Is there a gap in a qutrit chain with the moves 02 ↔ 20 and 11 ↔ 12 ↔ 22?

Each site of an infinite chain has the states |0⟩, |1⟩, |2⟩, and H = Σhᵢ, where hᵢ acts on 2 consecutive sites as P₁ + 2P₂ + P₃, with orthogonal projectors on
P₁: |02⟩ − 2|20⟩
P₂: |11⟩ − 3|12⟩ − |22⟩
P₃: the span of |01⟩, |21⟩
Bound Δ, the infimum of the positive spectrum over all finite defects and domain walls between zero-energy states.

All bounds are rounded outwards (lower ones down, upper ones up). The percentage width comes from the printed bounds, as does the percentage after “at least”, which is rounded down.

The moves conserve the count N(1) + N(2). Up to period 3, the repeating pattern on which no term acts is 0.

Upper bounds. H maps a finite defect in such patterns only to other shapes and positions of it, and any positive level among these is at least Δ (z is the Bloch phase per step, tried at ±1). A search of hundreds of defects for low levels gave these examples:
- …000 1 000… cannot move. On it H = 1.
- …000 2 000… only hops, in steps of 1. On it 5H = 5 − 2z − 2z⁻¹. At z = 1 this is 1/5.

On 3 sites, h₁+h₂ splits the strings on which it acts into connected classes:
001 (and 3 more with this spectrum): 1
002 020 200: [[1,−2,0], [−2,5,−2], [0,−2,4]]/5, eigenvalues 0, 3/5, 7/5
011 012 022 102 110 120 202 220: [[65,−30,−10,0,0,0,0,0], [−30,145,30,0,0,0,0,0], [−10,30,21,0,0,0,−22,0], [0,0,0,11,0,−22,0,0], [0,0,0,0,10,−30,0,−10], [0,0,0,−22,−30,134,0,30], [0,0,−22,0,0,0,55,−22], [0,0,0,0,−10,30,−22,54]]/55, eigenvalues 0, 0.0454, 0.179, 0.637, 1, …
021 201: [[6,−2], [−2,9]]/5, eigenvalues 1, 2
111 112 121 122 211 212 221 222: [[4,−6,−6,−2,0,0,−2,0], [−6,20,0,0,0,0,0,−2], [−6,0,29,0,0,0,6,0], [−2,0,0,20,0,0,0,6], [0,0,0,0,13,−6,0,−2], [0,0,0,0,−6,29,0,6], [−2,0,6,0,0,0,13,0], [0,−2,0,6,−2,6,0,4]]/11, characteristic polynomial (x − 1)²(121x³ − 605x² + 744x − 40)², eigenvalues 0.0563 (×2), 1 (×2), 1.98 (×2), 2.96 (×2)

Lower bounds. Let εₘ be the least nonzero level of m consecutive terms with open ends. Terms more than 1 apart commute, so their products are ≥ 0, and ‖h‖ ≤ 2. Squaring the block and adding its translates, as Knabe did, then gives Δ ≥ (mεₘ − 2)/(m − 1), which no length below makes positive. More flexibly, a semidefinite program makes Σᵢⱼhᵢhⱼ/(m − |i − j|) − γΣhᵢ/m + Y⊗1 − 1⊗Y ≥ 0 on the block, where Y acts on the excited states of m − 1 terms, within each class of strings that they connect. Over all translates Y cancels and only distant products are missing, so H² ≥ γH and Δ ≥ γ.
m | largest matrix | εₘ ≥ | in the class of | unknowns in Y | γ | seconds
2 | 8 | 0.0453 | 011 | 4 | fails (≈ −1.3) | 0.01
3 | 31 | 0.0405 | 0111 | 74 | 0.199999 | 0.06
4 | 80 | 0.0293 | 00111 | – | not run | 0.01
5 | 239 | 0.0318 | 000111 | – | not run | 0.07

What mattered at m = 3. Each version of that inequality is limited by a worst block state (uncertified), whose products at distance 0, 1, … add up to about the best γ, in units of its energy. With Y = 0 it has 29, 59, 12% of its energy on successive terms, whereas Y forces equal shares.
version | % of its energy in the leading parts of h | products by distance | γ
Y = 0 | P₃: 54, P₂: 40, P₁: 6 | 1.398, −2.022, 0.001 | none
no products beyond distance 1 | P₁: 76, P₃: 13, P₂: 11 | 1.111, −0.995 | 0.116
full | P₁: 100 | 1.000, −0.800, ≈0 | 0.199999

So 0.199999 ≤ Δ ≤ 1/5, a width of under 0.001% of the upper bound. The level ε₅ ≤ 0.0319, with 11, 27, 11, 35, 16% of its energy on successive terms, lies at least 84% below Δ: the ends put it inside the bulk gap.